Classical Heisenberg spins on the bcc lattice, with J₁, J₂ and J₅

The infinite bcc lattice consists of the integer points (x, y, z) with all three coordinates even or all odd, with metric R² = x² + y² + z². Each site has a classical unit vector S in three dimensions, and H = Σ J Sᵢ·Sⱼ, counting each pair once, with couplings labelled by symmetry class.

class | R² | example | pairs per site
1 | 3 | (0,0,0) to (1,1,1) | 4
2 | 4 | (0,0,0) to (2,0,0) | 3
5 | 12 | (0,0,0) to (2,2,2) | 4

Bound the ground-state energy per site, E₀, for (J₁, J₂, J₅) = (−20, −11, 3), (12, 5, −2), (−5, 3, 1) and (3, 1, 1).

The Luttinger–Tisza method relaxes |S| = 1 on every site to ⟨|S|²⟩ = 1 on average. The energy is then a quadratic form in Fourier modes, so E₀ ≥ min λ(k), where λ is Λ = ½ Σ J e^(ik·r), summed over the separations r. Here k·r = ux + vy + wz.
Λ = 4J₁ cos u cos v cos w + J₂(cos 2u + cos 2v + cos 2w) + 4J₅ cos 2u cos 2v cos 2w

Symmetric points of the zone give:
k₁ = (0°, 0°, 0°): 4J₁ + 3J₂ + 4J₅
k₂ = (180°, 0°, 0°): 3J₂ + 4J₅ − 4J₁
k₃ = (90°, 90°, 0°): 4J₅ − J₂
k₄ = (90°, 90°, 90°): −3J₂ − 4J₅

For (−20, −11, 3), in terms of each class's mean C = ⟨Sᵢ·Sⱼ⟩, the energy per site is E = −80C₁ − 33C₂ + 12C₅ ≥ −125. A squared sum of the spins a, b, c, … of a cluster is never negative, and averaging it over the cluster's symmetry images constrains these means. Brackets give the classes of its pairs.
On the straight row a (0,0,0), b (1,1,1), c (2,2,2) [ab, bc in class 1; ac in 5], ⟨|a − 2b + c|²⟩ = 6 − 8C₁ + 2C₅, so L₁ = 3 − 4C₁ + C₅ ≥ 0. So E + 101 = 12L₁ + 32(1 − C₁) + 33(1 − C₂) ≥ 0.
In floating point, λ = −101, 59, 23, 21 at the symmetric points. The least found is −101, at k₁.
Collinear spins at azimuth k·r on the site at r, with k = (0°, 0°, 0°), all at polar angle 90° (as whenever none is given), have C = (1, 1, 1) and E = −101. So E₀ = −101. Relative to the size of the upper bound, the gaps were 24% (bonds) and 0 (squares).

For (12, 5, −2), E = 48C₁ + 15C₂ − 8C₅ ≥ −71.
On the tetrahedron a (0,0,0), b (2,0,0), c (1,−1,1), d (1,1,1) [ac, ad, bc, bd in 1; ab, cd in 2], ⟨|a + b + c + d|²⟩ = 4 + 8C₁ + 4C₂, so L₂ = 1 + 2C₁ + C₂ ≥ 0. So E + 41 = 15L₂ + 18(1 + C₁) + 8(1 − C₅) ≥ 0.
Here λ = 55, −41, −13, −7 at the symmetric points. The least found is −41, at k₂.
Collinear spins with k = (180°, 0°, 0°) have C = (−1, 1, 1) and E = −41. So E₀ = −41. The gaps were 73% (bonds) and 0 (squares). The lower bound used only ⟨|S|²⟩ = 1, so it holds for every mode. The uniform mode has eigenvalue 55, so at magnetization M, E ≥ −41 + 96M², and a field h ≥ 192, which adds −hM, saturates the spins.

For (−5, 3, 1), E = −20C₁ + 9C₂ + 4C₅ ≥ −33.
On the sites of L₂, ⟨|c + d − a − b|²⟩ = 4 − 8C₁ + 4C₂, so L₃ = 1 − 2C₁ + C₂ ≥ 0.
On a (0,0,0), b (2,0,0), c (0,2,0), d (2,2,0), e (−1,1,1), f (1,1,1), g (0,0,2) [ae, af, bf, ce, cf, df, eg, fg in 1; ab, ac, ag, bd, cd, ef in 2; ad, bc, bg, cg in a further class 3, with R² = 8; be, de in a further class 4, with R² = 11; dg in 5], ⟨|a − b + c + d − e − f + 2g|²⟩ = 10 − 16C₁ + 6C₂ + 4C₅, so L₄ = 5 − 8C₁ + 3C₂ + 2C₅ ≥ 0. So E + 13 = 6L₃ + L₄ + 2(1 + C₅) ≥ 0.
Here λ = −7, 33, 1, −13 at the symmetric points. The least found is −13, at k₄.
Coplanar spins with k = (90°, 90°, 90°) have C = (0, −1, −1) and E = −13. So E₀ = −13. The gaps were 154% (bonds) and 0 (squares).

For (3, 1, 1), E = 12C₁ + 3C₂ + 4C₅ ≥ −19.
On the rectangle a (0,0,0), b (2,2,0), c (0,0,2), d (2,2,2) [ac, bd in 2; ab, cd in 3; ad, bc in 5], ⟨|a − b − c + d|²⟩ = 4 − 4C₂ + 4C₅ − 4C₃, so 1 − C₂ + C₅ − C₃ ≥ 0. On a (1,−1,−1), b (0,0,0), c (2,0,0), d (0,2,0), e (3,1,1) [ab, ac, ce in 1; bc, bd in 2; cd in 3; ad, be, de in 4; ae in 5], ⟨|2a + b + 2c − d + 2e|²⟩ = 14 + 20C₁ + 2C₂ + 8C₅ − 4C₃ − 4C₄, so 7 + 10C₁ + C₂ + 4C₅ − 2C₃ − 2C₄ ≥ 0. On a (0,0,0), b (2,2,0), c (1,−1,1), d (−1,1,1), e (1,1,1), f (0,0,2), g (2,2,2) [ac, ad, ae, be, cf, df, ef, eg in 1; af, bg, ce, de in 2; ab, cd, fg in 3; bc, bd, cg, dg in 4; ag, bf in 5], ⟨|2a + b + c + d + 2e + 2f + g|²⟩ = 16 + 40C₁ + 18C₂ + 8C₅ + 10C₃ + 8C₄, so 8 + 20C₁ + 9C₂ + 4C₅ + 5C₃ + 4C₄ ≥ 0. Adding these three with weights 1, 2 and 1 cancels C₃ and C₄ and leaves L₅ = 23 + 40C₁ + 10C₂ + 13C₅ ≥ 0. So E + 7 = (3/10)L₅ + (1/10)(1 + C₅) ≥ 0.
Here λ = 19, −5, 3, −7 at the symmetric points. The least found is −7, at k₄.
Coplanar spins with k = (90°, 90°, 90°) have C = (0, −1, −1) and E = −7. So E₀ = −7. The gaps were 171% (bonds) and 0 (squares).